Testing six moments of three qubits

X, Y, Z are Pauli matrices. Does any state have these means?
  (a) ⟨X₁⟩ = 0.1, ⟨Y₁Y₂⟩ = −0.2, ⟨Y₁Y₃⟩ = −1, ⟨Y₂Y₃⟩ = −0.1, ⟨Z₁Z₃⟩ = −0.4, ⟨X₁Y₂Y₃⟩ = −0.2
  (b) ⟨X₁⟩ = 0.2, ⟨Y₁Y₂⟩ = 0.8, ⟨Y₁Y₃⟩ = −0.8, ⟨Y₂Y₃⟩ = −0.8, ⟨Z₁Z₃⟩ = 0.4, ⟨X₁Y₂Y₃⟩ = 0
  (c) ⟨X₁⟩ = 0.1, ⟨Y₁Y₂⟩ = 0.3, ⟨Y₁Y₃⟩ = −0.1, ⟨Y₂Y₃⟩ = 0.2, ⟨Z₁Z₃⟩ = 1, ⟨X₁Y₂Y₃⟩ = 0.1
  (d) ⟨X₁⟩ = 0, ⟨Y₁Y₂⟩ = −0.1, ⟨Y₁Y₃⟩ = 1, ⟨Y₂Y₃⟩ = 0.1, ⟨Z₁Z₃⟩ = 0.3, ⟨X₁Y₂Y₃⟩ = 0.1

(a) For A = x₁ + x₂·X₁ + x₃·Y₁Y₂ + x₄·Z₁Z₃ + x₅·Y₂Y₃ with real x, every state has ⟨A†A⟩ = xᵀMx ≥ 0. Here Mᵢⱼ is the real part of ⟨Oᵢ†Oⱼ⟩, for the operators O in A:
  M₁₁ = 1; M₁₂ = ⟨X₁⟩; M₁₃ = ⟨Y₁Y₂⟩; M₁₄ = ⟨Z₁Z₃⟩; M₁₅ = ⟨Y₂Y₃⟩
  M₂₂ = 1; M₂₃ = 0; M₂₄ = 0; M₂₅ = ⟨X₁Y₂Y₃⟩
  M₃₃ = 1; M₃₄ = 0; M₃₅ = ⟨Y₁Y₃⟩
  M₄₄ = 1; M₄₅ = 0
  M₅₅ = 1
With the given numbers, M = [[1, 0.1, −0.2, −0.4, −0.1], [0.1, 1, 0, 0, −0.2], [−0.2, 0, 1, 0, −1], [−0.4, 0, 0, 1, 0], [−0.1, −0.2, −1, 0, 1]]. No principal 2 × 2 minor is negative. Completing squares,
  10xᵀMx = (2/5)(−2x₁ + 5x₄)² + (2/5)(−x₁ + 5x₃ − 5x₅)² + (1/8)(8x₁ + x₂ − 3x₅)² + (1/632)(79x₂ − 13x₅)² − (110/79)x₅².

The squared forms are independent, so a negative coefficient makes xᵀMx negative for some x, and no state has these means. For example, A = 1 + 2Y₁Y₂ + 2Y₂Y₃ demands 9 + 4⟨Y₁Y₂⟩ + 4⟨Y₂Y₃⟩ + 8⟨Y₁Y₃⟩ ≥ 0, but 9 + 4·(−0.2) + 4·(−0.1) + 8·(−1) = −0.2.

(b) With the given numbers, M = [[1, 0.2, 0.8, 0.4, −0.8], [0.2, 1, 0, 0, 0], [0.8, 0, 1, 0, −0.8], [0.4, 0, 0, 1, 0], [−0.8, 0, −0.8, 0, 1]]. Completing squares,
  5xᵀMx = (1/5)(x₁ + 5x₂)² + (1/5)(2x₁ + 5x₄)² + 4(x₁ + x₃ − x₅)² + x₃² + x₅².

No square has a negative coefficient, which proves nothing by itself. But the means are those of 2|↑↑↑⟩ + |↑↑↓⟩ − |↑↓↑⟩ + |↑↓↓⟩ + |↓↑↓⟩ − |↓↓↑⟩ − |↓↓↓⟩ (with Z = 1 on ↑), of squared norm 10.

(c) With the given numbers, M = [[1, 0.1, 0.3, 1, 0.2], [0.1, 1, 0, 0, 0.1], [0.3, 0, 1, 0, −0.1], [1, 0, 0, 1, 0], [0.2, 0.1, −0.1, 0, 1]]. Completing squares,
  10xᵀMx = 10(x₁ + x₄)² + (1/10)(x₁ + 10x₂ + x₅)² + (1/10)(3x₁ + 10x₃ − x₅)² + (1/245)(11x₁ + 49x₅)² − (366/245)x₁².

No state has these means: A = 2 − Y₁Y₂ − 2Z₁Z₃ demands 9 − 4⟨Y₁Y₂⟩ − 8⟨Z₁Z₃⟩ ≥ 0, but 9 − 4·0.3 − 8 = −0.2.

(d) With the given numbers, M = [[1, 0, −0.1, 0.3, 0.1], [0, 1, 0, 0, 0.1], [−0.1, 0, 1, 0, 1], [0.3, 0, 0, 1, 0], [0.1, 0.1, 1, 0, 1]]. Completing squares,
  10xᵀMx = (1/10)(10x₂ + x₅)² + (1/10)(3x₁ + 10x₄)² + (1/10)(−x₁ + 10x₃ + 10x₅)² + (1/9)(9x₁ + 2x₅)² − (49/90)x₅².

No state has these means: A = 1 + 3Y₁Y₂ − 3Y₂Y₃ demands 19 + 6⟨Y₁Y₂⟩ − 6⟨Y₂Y₃⟩ − 18⟨Y₁Y₃⟩ ≥ 0, but 19 + 6·(−0.1) − 6·0.1 − 18 = −0.2.